Solvable potentials from below for an inverse-square-plus-linear potential in four dimensions

(a) A particle in four dimensions has H = −∇² + V with V = 2r + 8/r² (ħ²/2m = 1). E₀ < E₁ < … are its levels among radial states. Bound the first levels from below, each by its own solvable potential, and enclose the spacing E₁ − E₀.
(b) A particle in four dimensions has H = −∇² + V with V = 2r + 16/r² (ħ²/2m = 1). E₀ < E₁ < … are its levels with angular momentum ℓ = 2. The rest is as in (a).
(c) A particle in four dimensions has H = −∇² + V with V = 2r + 20/r² (ħ²/2m = 1). E₀ < E₁ < … are its levels with angular momentum ℓ = 3. The rest is as in (a).

Bounds are rounded outwards (lower ones down, upper ones up). Percentages and bounds on E₁ − E₀ come from the rounded numbers as printed.

(a) Here ∇²ψ = ψ″ + 3ψ′/r, with weight r³.

By the min–max principle, V ≥ V₀ + C everywhere puts each level at least C above the matching level of V₀. The best V₀ can differ for each n.

Level n = 0. The Kratzer potential V₀ = 8/r² − 21/(2r) has levels eₙ = −441/(4(2n + 7)²). Since
  r(V − V₀ − 73/8) = 2r² − 73r/8 + 21/2 = 2(r − 73/32)² + 47/512 ≥ 0
min–max gives E₀ ≥ −9/4 + 73/8 = 55/8.

Level n = 1. The Kratzer potential V₀ = 8/r² − 14/r has levels eₙ = −196/(2n + 7)². Since
  r(V − V₀ − 21/2) = 2r² − 21r/2 + 14 = 2(r − 21/8)² + 7/32 ≥ 0
min–max gives E₁ ≥ −196/81 + 21/2 = 1309/162.

Level n = 2. The Kratzer potential V₀ = 8/r² − 21/r has levels eₙ = −441/(2n + 7)². Since
  r(V − V₀ − 103/8) = 2r² − 103r/8 + 21 = 2(r − 103/32)² + 143/512 ≥ 0
min–max gives E₂ ≥ −441/121 + 103/8 = 8935/968.

Upper bounds. The eigenvalues of H on any two-dimensional subspace, its Ritz values, lie above E₀ and E₁ in turn. Take φ = r⁶ e^(−3r) and the orthogonal χ = (r − 8/3)φ. Matrix elements are taken as (g, Hh) = ∫(g′h′ + Vgh). Averaging over the normalized φ², ⟨rⁿ⁺¹⟩/⟨rⁿ⟩ = (n + 16)/6, so ⟨1/r²⟩ = 6/35, ⟨1/r⟩ = 2/5, ⟨r⟩ = 8/3, ⟨r²⟩ = 68/9 and ⟨r³⟩ = 68/3. Then
  (φ, Hφ) = ⟨2r + 9 − 36/r + 44/r²⟩ = 16/3 + 9 − 72/5 + 264/35 = 157/21
  (φ, Hχ) = ⟨2r² + 11r/3 − 63 + 146/r − 352/(3r²)⟩ = 136/9 + 88/9 − 63 + 292/5 − 704/35 = 11/63
  (χ, Hχ) = ⟨2r³ − 5r²/3 − 682r/9 + 329 − 1568/(3r) + 2816/(9r²)⟩ = 136/3 − 340/27 − 5456/27 + 329 − 3136/15 + 5632/105 = 89/21
  ‖χ‖² = ⟨r² − 16r/3 + 64/9⟩ = 68/9 − 128/9 + 64/9 = 4/9
The Ritz values solve (E − 157/21)(E − 267/28) = 121/1764, so E₀ ≤ 1429/168 − √((173/168)² + 121/1764) < 7.45 and E₁ ≤ 1429/168 + √((173/168)² + 121/1764) < 9.57.

So 6.87 ≤ E₀ ≤ 7.45 and 8.08 ≤ E₁ ≤ 9.57, which gives 0.63 ≤ E₁ − E₀ ≤ 2.70. Numerically (not certified) the levels are 7.394, 9.502 and 11.413, so the lower bounds 6.87, 8.08 and 9.23 miss by 25%, 67% and 104% of the first spacing.

(b) Writing ψ = r²Yf(r), with Y a spherical harmonic, makes f a radial function in 8 dimensions, with ∇²f = f″ + 7f′/r and weight r⁷.

Level n = 0. The Kratzer potential V₀ = 16/r² − 55/(3r) has levels eₙ = −3025/(9(2n + 11)²). Since
  r(V − V₀ − 121/10) = 2r² − 121r/10 + 55/3 = 2(r − 121/40)² + 77/2400 ≥ 0
min–max gives E₀ ≥ −25/9 + 121/10 = 839/90.

Level n = 1. The Kratzer potential V₀ = 16/r² − 22/r has levels eₙ = −484/(2n + 11)². Since
  r(V − V₀ − 53/4) = 2r² − 53r/4 + 22 = 2(r − 53/16)² + 7/128 ≥ 0
min–max gives E₁ ≥ −484/169 + 53/4 = 7021/676.

Level n = 2. The Kratzer potential V₀ = 16/r² − 33/r has levels eₙ = −1089/(2n + 11)². Since
  r(V − V₀ − 81/5) = 2r² − 81r/5 + 33 = 2(r − 81/20)² + 39/200 ≥ 0
min–max gives E₂ ≥ −121/25 + 81/5 = 284/25.

Upper bounds. Take φ = r⁶ e^(−3r) and the orthogonal χ = (r − 10/3)φ. Averaging over the normalized φ², ⟨rⁿ⁺¹⟩/⟨rⁿ⟩ = (n + 20)/6, so ⟨1/r²⟩ = 2/19, ⟨1/r⟩ = 6/19, ⟨r⟩ = 10/3, ⟨r²⟩ = 35/3 and ⟨r³⟩ = 385/9. Then
  (φ, Hφ) = ⟨2r + 9 − 36/r + 52/r²⟩ = 20/3 + 9 − 216/19 + 104/19 = 557/57
  (φ, Hχ) = ⟨2r² + 7r/3 − 69 + 178/r − 520/(3r²)⟩ = 70/3 + 70/9 − 69 + 1068/19 − 1040/57 = 13/171
  (χ, Hχ) = ⟨2r³ − 13r²/3 − 718r/9 + 425 − 2360/(3r) + 5200/(9r²)⟩ = 770/9 − 455/9 − 7180/27 + 425 − 4720/19 + 10400/171 = 3320/513
  ‖χ‖² = ⟨r² − 20r/3 + 100/9⟩ = 35/3 − 200/9 + 100/9 = 5/9
The Ritz values solve (E − 557/57)(E − 664/57) = 169/16245, so E₀ ≤ 407/38 − √((107/114)² + 169/16245) < 9.77 and E₁ ≤ 407/38 + √((107/114)² + 169/16245) < 11.66.

So 9.32 ≤ E₀ ≤ 9.77 and 10.38 ≤ E₁ ≤ 11.66, which gives 0.61 ≤ E₁ − E₀ ≤ 2.34. Numerically (not certified) the levels are 9.760, 11.622 and 13.359, so the lower bounds 9.32, 10.38 and 11.36 miss by 24%, 67% and 107% of the first spacing.

(c) Writing ψ = r³Yf(r), with Y a spherical harmonic, makes f a radial function in 10 dimensions, with ∇²f = f″ + 9f′/r and weight r⁹.

Level n = 0. The Kratzer potential V₀ = 20/r² − 26/r has levels eₙ = −676/(2n + 13)². Since
  r(V − V₀ − 72/5) = 2r² − 72r/5 + 26 = 2(r − 18/5)² + 2/25 ≥ 0
min–max gives E₀ ≥ −4 + 72/5 = 52/5.

Level n = 1. With the same comparison to V₀ = 20/r² − 26/r, min–max gives E₁ ≥ −676/225 + 72/5 = 2564/225.

Level n = 2. The Kratzer potential V₀ = 20/r² − 39/r has levels eₙ = −1521/(2n + 13)². Since
  r(V − V₀ − 88/5) = 2r² − 88r/5 + 39 = 2(r − 22/5)² + 7/25 ≥ 0
min–max gives E₂ ≥ −1521/289 + 88/5 = 17827/1445.

Upper bounds. Take φ = r⁶ e^(−3r) and the orthogonal χ = (r − 11/3)φ. Averaging over the normalized φ², ⟨rⁿ⁺¹⟩/⟨rⁿ⟩ = (n + 22)/6, so ⟨1/r²⟩ = 3/35, ⟨1/r⟩ = 2/7, ⟨r⟩ = 11/3, ⟨r²⟩ = 253/18 and ⟨r³⟩ = 506/9. Then
  (φ, Hφ) = ⟨2r + 9 − 36/r + 56/r²⟩ = 22/3 + 9 − 72/7 + 24/5 = 1139/105
  (φ, Hχ) = ⟨2r² + 5r/3 − 72 + 194/r − 616/(3r²)⟩ = 253/9 + 55/9 − 72 + 388/7 − 88/5 = 16/315
  (χ, Hχ) = ⟨2r³ − 17r²/3 − 730r/9 + 476 − 2816/(3r) + 6776/(9r²)⟩ = 1012/9 − 4301/54 − 8030/27 + 476 − 5632/21 + 968/15 = 4871/630
  ‖χ‖² = ⟨r² − 22r/3 + 121/9⟩ = 253/18 − 242/9 + 121/9 = 11/18
The Ritz values solve (E − 1139/105)(E − 4871/385) = 512/121275, so E₀ ≤ 13571/1155 − √((1042/1155)² + 512/121275) < 10.85 and E₁ ≤ 13571/1155 + √((1042/1155)² + 512/121275) < 12.66.

So 10.40 ≤ E₀ ≤ 10.85 and 11.39 ≤ E₁ ≤ 12.66, which gives 0.54 ≤ E₁ − E₀ ≤ 2.26. Numerically (not certified) the levels are 10.840, 12.614 and 14.284, so the lower bounds 10.40, 11.39 and 12.33 miss by 25%, 69% and 110% of the first spacing.